Bounds on ground-state correlations in the Hubbard model on the sawtooth chain at n = 1

Spin-½ electrons move on an infinite one-dimensional lattice with sites A and B in each cell. Each cell's bonds, with the far end's cell offset in brackets, are of two types:
  α (base): A–A(1)
  β (teeth): A–B, B–A(1)
Coordination numbers are 4 for A, and 2 for B.

  H = −Σ_bonds t T_ij + Σ_sites U d_i,

with T_ij = Σ_σ (c†_iσ c_jσ + h.c.), n_i = n_i↑ + n_i↓ and d_i = n_i↑ n_i↓. Here t = 1 and U = 8. There is n = 1 electron per site, and e is the ground-state energy per site. What can be proved about ⟨d(B0)⟩ and ⟨n(B0)⟩ and about other local means, in any ground state averaged over the translations and point symmetries of H? Sites are named by position, so B1 is site B of cell 1.

Bounds and proved ranges are rounded outwards (lower ends down, upper ends up). Percentages and ratios come from the printed numbers.

Averaging also over spin rotations changes none of the means bounded here. The state's expectation values (moments) have the given density, and obey four more kinds of constraint. Minimizing and maximizing a mean over all symmetric moments that do so is a semidefinite program, whose dual certifies the range.

Positivity: ⟨O†O⟩ ≥ 0 for every O on one bond, and for all linear combinations of the following. Operators are taken from windows: those of radius 0 to 4, counted in bonds, around the site B0 hold 1, 3, 7, 11 and 15 sites. The largest supplies c_i; b_i. That of radius 1 supplies S_i; {n_i, n_i²}; c_i c_i; c†_i c_j; c_i c_j; ñ_i c_j; S_i c_j; c†_i c_j c_j; S_i S_j; c†_i c_j c_k; S_i b_j; ñ_i ñ_j c_k. Here a pair i, j is a bond; a triple i, j, k is any three connected sites; ñ_i = n_i − 1; b_iσ = (2n_i,−σ − 1)c_iσ; S is the spin. Adjoints and all spin components are included. Positivity is also imposed for all O on the sites A0 B0 A1, B0 A1 B1, A0 A1 B1 and A0 A1 A2. These involve 624 moments and give e ≥ −0.4302.

Energy: a ground state lies below every trial state. Uncorrelated sites, filled at random so as to minimize just the on-site terms, have energy 0. A Hartree–Fock state (local spins up to 0.48, a net spin of 0.12 per site) gives e ≤ −0.2767. Matrix-product states of bond dimension 16 and 40 give e ≤ −0.3645 and −0.3646. So the moments' energy is held below −0.3646.

Stationarity: ⟨[H, O]⟩ = 0 for every number-conserving O. A search among O of low degree gave 35 independent equations with no new moments, raising the bound to −0.4268. Of four simple examples, the three most violated without stationarity follow. We write P_ij = c†_i↑ c†_i↓ c_j↓ c_j↑ + h.c., X_ij = Σ_σ (c†_iσ c_jσ + h.c.) n_i,−σ, Y_ij = Σ_σ (c†_iσ c_jσ + h.c.)(n_i,−σ − n_j,−σ)², S_ij = ½ c†_i σ c_j + h.c. (σ being the Pauli matrices) and R_kij = c†_k↑ c†_k↓ (c_i↓ c_j↑ + c_j↓ c_i↑) + h.c.
O = Σ_σ n_i,−σ c†_iσ c_jσ − h.c., with i = B1, j = A1, gives after merging equivalent terms
  4⟨d(B1)⟩ − ⟨n(A1) n(B1)⟩ + 4⟨S(A1)·S(B1)⟩ + 2⟨P(A1,B1)⟩ − 4⟨X(A1,B1)⟩ + 5⟨X(B1,A1)⟩ + 4⟨Y(A1,B1)⟩ + ⟨X(B1,A0)⟩ + ⟨X(B0,B1)⟩ − 0.5⟨n(B1) T(A1,A2)⟩ + 2⟨S(B1)·S(A1,A2)⟩ + ⟨R(B1,A1,A2)⟩ = 0.
From the best trial state's unrounded means these terms are about 0.14, −0.97, −1.28, 0.06, −1.20, 1.43, 2.09, −0.03, −0.03, −0.11, −0.15 and 0.05, which cancel to two decimals. Without stationarity, the moments found at the lowest and highest ⟨d(B0)⟩ make it −1.38 and 1.61.
O = Σ_σ c†_iσ c_jσ − h.c., with i = B1, j = A1, gives after merging equivalent terms
  −2⟨n(A1)⟩ + 2⟨n(B1)⟩ + ⟨T(A1,B1)⟩ − 8⟨X(A1,B1)⟩ + 8⟨X(B1,A1)⟩ − ⟨T(A1,A2)⟩ + ⟨T(A0,B1)⟩ + ⟨T(B0,B1)⟩ = 0.
From the best trial state's unrounded means these terms are about −2.00678, 1.99322, 0.57434, −2.40888, 2.28336, −0.28196, −0.05772 and −0.09562, with sum −0.00004. Without stationarity, the moments found at the lowest and highest ⟨d(B0)⟩ make it −1.51 and 1.44.
O = Σ_σ n_i,−σ c†_iσ c_jσ − h.c., with i = A1, j = B1, gives after merging equivalent terms
  4⟨d(A1)⟩ − ⟨n(A1) n(B1)⟩ + 4⟨S(A1)·S(B1)⟩ + 2⟨P(A1,B1)⟩ + 4⟨X(A1,B1)⟩ − 4⟨X(B1,A1)⟩ + 4⟨Y(A1,B1)⟩ + ⟨X(A1,A2)⟩ − 0.5⟨n(A1) T(B1,A2)⟩ + 2⟨S(A1)·S(B1,A2)⟩ + ⟨R(A1,B1,A2)⟩ − 0.5⟨n(A1) T(A0,B1)⟩ + 2⟨S(A1)·S(A0,B1)⟩ + ⟨R(A1,A0,B1)⟩ − 0.5⟨n(A1) T(B0,B1)⟩ + 2⟨S(A1)·S(B0,B1)⟩ + ⟨R(A1,B0,B1)⟩ = 0.
Without stationarity, the moments found at the lowest and highest ⟨d(B0)⟩ make it 0.36 and −0.05.

Stability: the state is a ground state of H − μN for some chemical potential μ, so ⟨O†[H − μN, O]⟩ ≥ 0. This is imposed for linear combinations of one-site operators from the window of radius 1. Since μ is unknown, they have to conserve N. For Hermitian O it is the sum rule ⟨[O, [H, O]]⟩ ≥ 0:
  O = d(B0) gives 2⟨X(B0,A0)⟩ ≥ 0;
  O = n(B0) gives 2⟨T(A0,B0)⟩ ≥ 0.

The table has the proved ranges as constraints are added, and then as some are weakened again.
constraints | ⟨d(B0)⟩ | ⟨n(B0)⟩ | seconds
single bonds and energy | 0.0000 to 0.4548 | 0.573 to 1.427 | 0.1
positivity and energy | 0.0057 to 0.1096 | 0.927 to 1.084 | 3
+ stationarity | 0.0208 to 0.0704 | 0.978 to 1.036 | 3
+ stability | 0.0208 to 0.0704 | 0.978 to 1.036 | 3
all four, with the mean-field ceiling −0.2767 | 0.0132 to 0.1057 | 0.955 to 1.064 | 3
no energy ceiling | 0.0000 to 0.6765 | 0.427 to 1.561 | 3
no energy ceiling and no stability | 0.0000 to 0.9264 | 0.173 to 1.904 | 3
For ⟨d(B0)⟩, stationarity narrows the range by 52%. With no ceiling it is 14 times as wide, and there stability cuts 27% of the range. For ⟨n(B0)⟩, stationarity narrows the range by 63%. With no ceiling it is 20 times as wide, and there stability cuts 34% of the range.

With all constraints, the proved ranges are these, beside uncertified values.
mean | bonds apart | proved range | best trial state | mean field
⟨n(B0)⟩ | 0 | 0.978 to 1.036 | 0.997 | 1.000
⟨n(A0)⟩ | 0 | 0.964 to 1.022 | 1.003 | 1.000
⟨d(B0)⟩ | 0 | 0.0208 to 0.0704 | 0.0349 | 0.0232
⟨d(A0)⟩ | 0 | 0.030 to 0.089 | 0.053 | 0.044
⟨T(A0,A1)⟩ | 1 | 0.037 to 0.810 | 0.282 | 0.356
⟨T(A0,B0)⟩ | 1 | 0.305 to 0.746 | 0.574 | 0.367
⟨S(A0)·S(B0)⟩ | 1 | −0.448 to −0.045 | −0.321 | −0.122
⟨S(A0)·S(A1)⟩ | 1 | −0.441 to 0.209 | −0.019 | −0.108
⟨n(A0) n(A1)⟩ | 1 | 0.877 to 1.043 | 0.991 | 0.979
⟨n(A0) n(B0)⟩ | 1 | 0.944 to 0.991 | 0.967 | 0.978
⟨P(A0,B0)⟩ | 1 | 0.010 to 0.049 | 0.031 | 0.022
⟨P(A0,A1)⟩ | 1 | −0.025 to 0.071 | 0.012 | 0.021

The sign of the spin correlation is antiferromagnetic for ⟨S(A0)·S(B0)⟩, and left open for ⟨S(A0)·S(A1)⟩. The ranges exclude none of the mean-field values. The energy itself is known to 17% of the 0.3646 gained over the uncorrelated sites: −0.4268 ≤ e ≤ −0.3646.